Exactly solvable pieces for the spin-1/2 Heisenberg model on a modulated checkerboard lattice, J = (1/3, 3/4, −1, −1/3)

Spins 1/2 sit on an infinite checkerboard lattice with a periodic pattern of couplings. Its 2D cell has two sites (A, B), and B(−1,−1) is B shifted by (−1,−1) cells. Each cell's six bonds form four symmetry classes:
class 1, J₁ = 1/3: A–B, A–B(−1,−1) (making chains)
class 2, J₂ = 3/4: B–B(1,0) (making chains)
class 3, J₃ = −1: A–A(0,1) (making chains)
class 4, J₄ = −1/3: A–B(−1,0), A–B(0,−1) (making chains)
H = Σ J Sᵢ·Sⱼ counts each bond once, with ħ = 1. Bound the ground-state energy per site, e.

Decimal bounds are rounded outwards (lower ones down, upper ones up). Gaps and percentages come from the printed numbers.

Let cₖ be the mean of ⟨S·S⟩ over class k. The classes have 1, 1/2, 1/2 and 1 bonds per site, so e = (1/3)c₁ + (3/8)c₂ − (1/2)c₃ − (1/3)c₄. An operator inequality on a small piece, averaged over its symmetry copies, constrains c₁, c₂, c₃ and c₄ in any state. Minimizing e under such constraints gives a lower bound. A piece's sites are numbered as listed, and a sum of spins shares its letter with its quantum number.

Single bonds allow −3/4 ≤ c₁, c₂, c₃, c₄ ≤ 1/4, so e ≥ −71/96, with the optimum c = (−3/4, −3/4, 1/4, 1/4).

Stars.
(a) On the three-arm star {B, A, B(1,0), B(−1,0)}, K = S₂+S₃+S₄ and T = S₁+K give S₁·K = (1/2)T(T+1) − (1/2)K(K+1) − 3/8, with minimum −5/4 at (K, T) = (3/2, 1) (next −3/4 at (1/2, 0), then 1/4 at (1/2, 1)). Its bonds 1–2 (class 1) and 1–3, 1–4 (class 2) give c₁ + 2c₂ ≥ −5/4, which the last optimum's −9/4 violates.
(b) On the four-arm star {B, A, B(1,0), B(−1,0), A(1,1)}, K = S₂+S₃+S₄+S₅ and T = S₁+K give S₁·K = (1/2)T(T+1) − (1/2)K(K+1) − 3/8, with minimum −3/2 at (K, T) = (2, 3/2) (next −1 at (1, 1/2), then 0 at (0, 1/2)). Its bonds 1–2, 1–5 (class 1) and 1–3, 1–4 (class 2) give 2c₁ + 2c₂ ≥ −3/2, which the last optimum's −3 violates.
By c₃ ≤ 1/4, c₄ ≤ 1/4, (a) and (b), e = (1/2)(−c₃) + (1/3)(−c₄) + (1/24)(c₁ + 2c₂) + (7/48)(2c₁ + 2c₂) ≥ −1/8 − 1/12 − 5/96 − 7/32 = −23/48, now at c = (−1/4, −1/2, 1/4, 1/4).

Simplices gain nothing, as c = (−1/4, −1/2, 1/4, 1/4) still satisfies all 3 inequalities kept for these pieces, which aren't listed here.

Complete multipartite pieces gain nothing, as c = (−1/4, −1/2, 1/4, 1/4) still satisfies all 3 inequalities kept for these pieces, which aren't listed here.

Pieces with weighted inner bonds.
(c) On the triangle {A, A(0,1), B(−1,0)}, K = S₂+S₃ and T = S₁+K give −2S₁·K + S₂·S₃ = −T(T+1) + (3/2)K(K+1), with minimum −3/4 at (K, T) = (0, 1/2) and (1, 3/2) (next 9/4 at (1, 1/2)). Its bonds 2–3 (class 1), 1–2 (class 3) and 1–3 (class 4), counted with their weights, give c₁ − 2c₃ − 2c₄ ≥ −3/4, which the last optimum's −5/4 violates.
(d) On the tailed triangle {B, B(1,0), A, B(−1,0)}, K = S₃+S₄, L = S₂+K and T = S₁+L give 2S₁·L + S₃·S₄ = T(T+1) − L(L+1) + (1/2)K(K+1) − 3/2, with minimum −9/4 at (K, L, T) = (0, 1/2, 0) and (1, 3/2, 1) (next −5/4 at (1, 1/2, 0)). Its bonds 1–3 (class 1), 1–2, 1–4 (class 2) and 3–4 (class 4), counted with their weights, give 2c₁ + 4c₂ + c₄ ≥ −9/4, which the last optimum's −9/4 just meets.
The new optimum also rests on a piece of an earlier kind.
(e) On the two-arm star {B, B(1,0), B(−1,0)}, K = S₂+S₃ and T = S₁+K give S₁·K = (1/2)T(T+1) − (1/2)K(K+1) − 3/8, with minimum −1 at (K, T) = (1, 1/2) (next 0 at (0, 1/2), then 1/2 at (1, 3/2)). Its two bonds of class 2 give 2c₂ ≥ −1, which the last optimum's −1 just meets.
By c₃ ≤ 1/4, (e), (c) and (d), e = (1/10)(−c₃) + (13/240)(2c₂) + (1/5)(c₁ − 2c₃ − 2c₄) + (1/15)(2c₁ + 4c₂ + c₄) ≥ −1/40 − 13/240 − 3/20 − 3/20 = −91/240, now at c = (−3/20, −1/2, 1/4, 1/20).

Trial states give upper bounds.
Point the spins in a plane, with A at 0°, B at 110°, and turn them by 180° and 40° per cell along the two axes. Then c₁ = (1/4)cos 110°, c₂ = (1/4)cos 180°, c₃ = (1/4)cos 40° and c₄ = (1/4)cos 70°, so e ≤ −0.2465.
Put the whole cell up, reversing with each step along the first axis. Then 1 of 2, 1 of 1, 0 of 1 and 1 of 2 bonds are antiparallel, so c = (0, −1/4, 1/4, 0) and e ≤ −7/32 = −0.21875.
On each antiparallel bond of class 2, with i up and j down, now apply exp(−2iθ SˣᵢSʸⱼ), and write s = sin θ, u = cos θ. These gates commute, and a partner of spin S shortens a site's mean spin by u^(2S). Summing 2S over a site's partners gives m = 0 (A) and 2 (B). With g = uᵐ⁻¹, a gated bond's ⟨S·S⟩ is multiplied by gᵢgⱼ + s(gᵢ + gⱼ), and any other's by u^(2S) for each partner that its ends don't share:
  c₁ = 0
  c₂ = −(1/4)u² − (1/2)su
  c₃ = 1/4
  c₄ = 0
At s = 0.53, c ≈ (0, −0.4045, 0.25, 0) and e ≤ −0.2766.
Or isolate the two-arm star {A(0,1), A, A(0,2)} and the two-arm star {B(1,0), B, B(2,0)}, repeated by (1,1) and (1,−2). Rotation-averaged ground states make all other bonds vanish. On {A(0,1), A, A(0,2)}, K = S₂+S₃ and T = S₁+K give −S₁·K = −(1/2)T(T+1) + (1/2)K(K+1) + 3/8, with minimum −1/2 at (K, T) = (1, 3/2). On {B(1,0), B, B(2,0)}, K = S₂+S₃ and T = S₁+K give (3/4)S₁·K = (3/8)T(T+1) − (3/8)K(K+1) − 9/32, with minimum −3/4 at (K, T) = (1, 1/2). So e ≤ (−1/2 − 3/4)/6 = −5/24 < −0.2083.

Each row keeps the pieces above it, except in the last column. Gaps run from the exact fractions above to the −0.2766 of the gated state, relative to its magnitude.
pieces added | inequalities kept for these pieces (the strongest for each left side) | e ≥ | gap | e ≥ from these and single bonds
single bonds | 8 | −0.7396 | 167% | −0.7396
stars | 27 | −0.4792 | 73% | −0.4792
simplices | 3 | −0.4792 | 73% | −0.5730
complete multipartite pieces | 3 | −0.4792 | 73% | −0.7396
pieces with weighted inner bonds | 117 | −0.3792 | 37% | −0.3876
The last column also rests on:
  c₁ + c₂ + c₄ ≥ −3/4, from equal weights on the triangle {A, B, B(−1,0)}
  −2c₁ + c₂ − 2c₄ ≥ −3/4, from weights 1 (2–3) and −2 (1–2, 1–3) on the triangle {A, B, B(−1,0)}
  for simplices, e = (1/24)c₂ + (1/2)(−c₃) + (2/3)(−c₄) + (1/3)(c₁ + c₂ + c₄) ≥ −1/32 − 1/8 − 1/6 − 1/4 = −55/96
  for pieces with weighted inner bonds, e = (10/87)(−c₃) + (13/696)(−2c₁ + c₂ − 2c₄) + (67/348)(c₁ − 2c₃ − 2c₄) + (31/348)(2c₁ + 4c₂ + c₄) ≥ −5/174 − 13/928 − 67/464 − 93/464 = −1079/2784
Of the inequalities kept in all rows together, 143 aren't printed above, as no bound in the table needs them.

So −0.3792 ≤ e ≤ −0.2766. The gated state leaves slack 0 in c₃ ≤ 1/4, 0.1910 in (e), 0.2500 in (c) and 0.6320 in (d). Multiplied by 1/10, 13/240, 1/5 and 1/15, that is 0%, 10%, 49% and 41% of the gap of 0.1026. With e ≤ −0.2766, single bonds and the lettered inequalities force −0.500 ≤ c₂ ≤ 0.041; c₃ ≥ −0.156; c₄ ≥ −0.322.

Varying J₁ alone also uses:
  2c₁ ≥ −1, from equal weights on the two-arm star {A, B, B(−1,−1)}
  −2c₁ + c₂ − 2c₄ ≥ −3/4, as above
  4c₁ + 4c₂ + 2c₄ ≥ −5/2, from weights 2 (1–2, 1–3, 1–4, 1–5) and 1 (2–3, 4–5) on the bow tie {B, A, B(−1,0), B(1,0), A(1,1)}
The bound is then a broken line:
J₁ | optimal c | e ≥
0 to 1/6 | (0, −1/2, 1/4, 1/8) | −17/48
1/6 to 7/12 | (−3/20, −1/2, 1/4, 1/20) | −79/240 − (3/20)J₁
7/12 to 5/8 | (−1/4, −1/2, 0, 1/4) | −13/48 − (1/4)J₁
5/8 to 2 | (−1/2, −1/4, −1/8, 1/4) | −11/96 − (1/2)J₁